A Delsarte–Yudin test of 3 mutually unbiased bases in dimension 4 as a ground state of −r on ℂP³

N = 12 pure states of a system with 4 levels act as classical particles. Unit vectors x and y have the distance r = √(1 − |⟨x,y⟩|²). The energy E sums −r over all 66 pairs, and E₀ is its minimum. The candidate is 3 of the 5 mutually unbiased bases that are known to exist here.

Bounds are rounded outwards (lower ones down, upper ones up). Unlike other decimals, differences from a bound (also as percentages) use its printed value.

A vector is orthogonal to the 3 others of its basis, and has squared overlap 1/4 with the 8 in other bases.

With t = |⟨x,y⟩|², a pair has f(t) = −(1 − t)^(1/2). The zonal polynomials of ℂP³ are P₁ = (4t − 1)/3, P₂ = (15t² − 10t + 1)/6, P₃ = (56t³ − 63t² + 18t − 1)/10, … Decimals are calculated from unrounded values, and then rounded.
t | partners n | f | P₁ | P₂ | P₃
0 | 3 | −1 | −1/3 | 1/6 | −1/10
1/4 | 8 | −0.866025 | 0 | −3/32 | 7/160
So E/N = ½ Σ n f = −4.9641. The candidate's structure factors S_k = 1 + Σ n P_k are S₁ = 0, S₂ = 3/4, S₃ = 21/20, so it's a 1-design. Any configuration's S_k are sums of squares, and for h = Σ c_k P_k,
2E/N = 12c₀ − h(1) + Σ n (f − h) + Σ_(k≥1) c_k S_k.
A bound needs h ≤ f and c₁, c₂, … ≥ 0.

Interpolating f at its own 0, 1/4, 1/4 gives Newton coefficients −1, 0.535898, 0.165808, and h = −0.859808 + 0.453739 P₁ + 0.066323 P₂. It proves E₀/N ≥ −4.9890, and misses the candidate by (c₂S₂)/2 ≈ 0.0249.

With S₁ = 0 the 11 partners have the mean t = 2/11, so Jensen's inequality suggests a tangent there. At t = 2/11, f = −0.904534 and f′ = 0.552771, so the tangent is h = −0.866845 + 0.414578 P₁. The slack f − h = (t − 2/11)² f⁽²⁾(ξ)/2 is nonnegative, like every derivative of f. Hence E₀/N ≥ (12c₀ − h(1))/2 ≈ (12 × (−0.866845) − (−0.452267))/2, and
−4.9750 ≤ E₀/N ≤ −4.9641.

These bounds differ by 0.0109, which is 4.4% of the 0.250 saved over random positions. Of the slack, 69.7% comes from t = 0 and 30.3% from t = 1/4. The candidate is not a ground state: numerical descent reaches a verified E/N ≤ −4.9747, which is below the candidate's E/N by 0.0106, or 97% of the gap. So −4.9750 ≤ E₀/N ≤ −4.9747.